A ground-state mean from energy bounds: the XY model on a triangle

Each site has a spin ½ with Pauli matrices X, Y, Z, and a string is a product of these. Enclose ⟨O⟩ in any ground state, for
  (a) H = −X₁X₂ − 3X₁X₃ − X₂X₃ − 4Y₁Y₂ − Y₁Y₃ − Y₂Y₃
    O = Y₁Y₃
  (b) H = −3X₁X₂ − 3X₁X₃ − 3X₂X₃ − Y₁Y₂ − Y₁Y₃ − Y₂Y₃
    O = X₁X₂ + X₁X₃ + X₂X₃
  (c) H = −3X₁X₂ − 3X₁X₃ − 3X₂X₃ − 2Y₁Y₂ − 2Y₁Y₃ − 2Y₂Y₃
    O = Y₁Y₂ + Y₁Y₃ + Y₂Y₃

Bounds are rounded outwards (lower ones down, upper ones up). Percentages come from the rounded numbers as printed.

(a) For an upper bound, take the state (unnormalized, with Z = 1 on ↑):
  6|↑↑↓⟩ + 6|↑↓↑⟩ − 4|↑↓↓⟩ + 7|↓↑↑⟩ − 3|↓↑↓⟩ − 3|↓↓↑⟩ − |↓↓↓⟩ on sites 1, 2 and 3, with ⟨X₁X₂⟩ = ⟨X₁X₃⟩ = 8/13, ⟨Y₁Y₂⟩ = ⟨Y₁Y₃⟩ = 10/13, ⟨X₂X₃⟩ = 19/39, ⟨Y₂Y₃⟩ = 2/3
This gives ⟨H⟩ = −8/13 − 3·(8/13) − 19/39 − 4·(10/13) − 10/13 − 2/3 = −97/13 ≤ −7.4615.

If K = H + λO has ⟨K⟩ ≥ L in every state, then in a ground state λ⟨O⟩ is at least L minus the trial energy.

For λ = 1, K = −X₁X₂ − 3X₁X₃ − X₂X₃ − 4Y₁Y₂ − Y₂Y₃. On any set of mutually anticommuting strings P, Σ⟨P⟩² ≤ 1, because the operator Σ⟨P⟩P has the mean Σ⟨P⟩² and squares to that same number. These inequalities can be added with weights. The weighted sets
  3 × {X₁X₃, Y₁Y₂}
  1 × {X₂X₃, Y₁Y₂}
  1 × {X₁X₂, Y₂Y₃}
add up to ⟨X₁X₂⟩² + 3⟨X₁X₃⟩² + ⟨X₂X₃⟩² + 4⟨Y₁Y₂⟩² + ⟨Y₂Y₃⟩² ≤ 5. By Cauchy–Schwarz, with each squared coupling divided by its coefficient in that sum,
  ⟨K⟩² ≤ 5·(1 + 9/3 + 1 + 16/4 + 1) = 50,
so ⟨O⟩ ≥ (−√50 + 97/13) ≥ 0.390.

For λ = −4, K = −X₁X₂ − 3X₁X₃ − X₂X₃ − 4Y₁Y₂ − 5Y₁Y₃ − Y₂Y₃. The weighted sets
  7 × {X₁X₃, Y₁Y₂}
  4 × {X₁X₂, Y₁Y₃}
  4 × {X₂X₃, Y₁Y₃}
  2 × {X₁X₃, Y₂Y₃}
add up to 4⟨X₁X₂⟩² + 9⟨X₁X₃⟩² + 4⟨X₂X₃⟩² + 7⟨Y₁Y₂⟩² + 8⟨Y₁Y₃⟩² + 2⟨Y₂Y₃⟩² ≤ 17. By Cauchy–Schwarz,
  ⟨K⟩² ≤ 17·(1/4 + 9/9 + 1/4 + 16/7 + 25/8 + 1/2) = 7055/56,
so ⟨O⟩ ≤ (√(7055/56) − 97/13)/4 ≤ 0.941.

Hence 0.390 ≤ ⟨O⟩ ≤ 0.941, which is 28% of [−1, 1]. Numerically (uncertified) ⟨O⟩ ≈ 0.737.

(b) For an upper bound, take the state:
  3|↑↑↓⟩ + 3|↑↓↑⟩ + 3|↓↑↑⟩ + 2|↓↓↓⟩ on sites 1, 2 and 3, with ⟨X₁X₂⟩ = ⟨X₁X₃⟩ = ⟨X₂X₃⟩ = 30/31, ⟨Y₁Y₂⟩ = ⟨Y₁Y₃⟩ = ⟨Y₂Y₃⟩ = 6/31
This gives ⟨H⟩ = −3·(30/31) − 3·(30/31) − 3·(30/31) − 6/31 − 6/31 − 6/31 = −288/31 ≤ −9.2903.

For λ = 3/2, K = −(3/2)X₁X₂ − (3/2)X₁X₃ − (3/2)X₂X₃ − Y₁Y₂ − Y₁Y₃ − Y₂Y₃. The weighted sets
  1 × {X₁X₃, Y₁Y₂}
  1 × {X₂X₃, Y₁Y₃}
  1 × {X₁X₂, Y₂Y₃}
add up to ⟨X₁X₂⟩² + ⟨X₁X₃⟩² + ⟨X₂X₃⟩² + ⟨Y₁Y₂⟩² + ⟨Y₁Y₃⟩² + ⟨Y₂Y₃⟩² ≤ 3. By Cauchy–Schwarz,
  ⟨K⟩² ≤ 3·((9/4)/1 + (9/4)/1 + (9/4)/1 + 1 + 1 + 1) = 117/4,
so ⟨O⟩ ≥ (−√(117/4) + 9.2903)/(3/2) ≥ 2.587.

For λ = −4, K = −7X₁X₂ − 7X₁X₃ − 7X₂X₃ − Y₁Y₂ − Y₁Y₃ − Y₂Y₃. The weighted sets
  1 × {X₁X₃, Y₁Y₂}
  1 × {X₂X₃, Y₁Y₃}
  1 × {X₁X₂, Y₂Y₃}
add up to ⟨X₁X₂⟩² + ⟨X₁X₃⟩² + ⟨X₂X₃⟩² + ⟨Y₁Y₂⟩² + ⟨Y₁Y₃⟩² + ⟨Y₂Y₃⟩² ≤ 3. By Cauchy–Schwarz,
  ⟨K⟩² ≤ 3·(49 + 49 + 49 + 1 + 1 + 1) = 450,
so ⟨O⟩ ≤ (√450 − 9.2903)/4 ≤ 2.981.

Hence 2.587 ≤ ⟨O⟩ ≤ 2.981, which is 6.6% of [−3, 3]. Numerically ⟨O⟩ ≈ 2.890.

(c) For an upper bound, take the state:
  2|↑↑↑⟩ − 3|↑↑↓⟩ − 3|↑↓↑⟩ + 6|↑↓↓⟩ − 3|↓↑↑⟩ + 6|↓↑↓⟩ + 6|↓↓↑⟩ − |↓↓↓⟩ on sites 1, 2 and 3, with ⟨X₁X₂⟩ = ⟨X₁X₃⟩ = ⟨X₂X₃⟩ = 6/7, ⟨Y₁Y₂⟩ = ⟨Y₁Y₃⟩ = ⟨Y₂Y₃⟩ = 3/7
This gives ⟨H⟩ = −3·(6/7) − 3·(6/7) − 3·(6/7) − 2·(3/7) − 2·(3/7) − 2·(3/7) = −72/7 ≤ −10.2857.

For λ = 1, K = −3X₁X₂ − 3X₁X₃ − 3X₂X₃ − Y₁Y₂ − Y₁Y₃ − Y₂Y₃. The weighted sets
  1 × {X₁X₃, Y₁Y₂}
  1 × {X₂X₃, Y₁Y₃}
  1 × {X₁X₂, Y₂Y₃}
add up to ⟨X₁X₂⟩² + ⟨X₁X₃⟩² + ⟨X₂X₃⟩² + ⟨Y₁Y₂⟩² + ⟨Y₁Y₃⟩² + ⟨Y₂Y₃⟩² ≤ 3. By Cauchy–Schwarz,
  ⟨K⟩² ≤ 3·(9 + 9 + 9 + 1 + 1 + 1) = 90,
so ⟨O⟩ ≥ (−√90 + 72/7) ≥ 0.798.

For λ = −2, K = −3X₁X₂ − 3X₁X₃ − 3X₂X₃ − 4Y₁Y₂ − 4Y₁Y₃ − 4Y₂Y₃. The weighted sets
  1 × {X₁X₃, Y₁Y₂}
  1 × {X₂X₃, Y₁Y₃}
  1 × {X₁X₂, Y₂Y₃}
add up to ⟨X₁X₂⟩² + ⟨X₁X₃⟩² + ⟨X₂X₃⟩² + ⟨Y₁Y₂⟩² + ⟨Y₁Y₃⟩² + ⟨Y₂Y₃⟩² ≤ 3. By Cauchy–Schwarz,
  ⟨K⟩² ≤ 3·(9 + 9 + 9 + 16 + 16 + 16) = 225,
so ⟨O⟩ ≤ (√225 − 72/7)/2 ≤ 2.358.

Hence 0.798 ≤ ⟨O⟩ ≤ 2.358, which is 26% of [−3, 3]. Numerically ⟨O⟩ ≈ 1.378.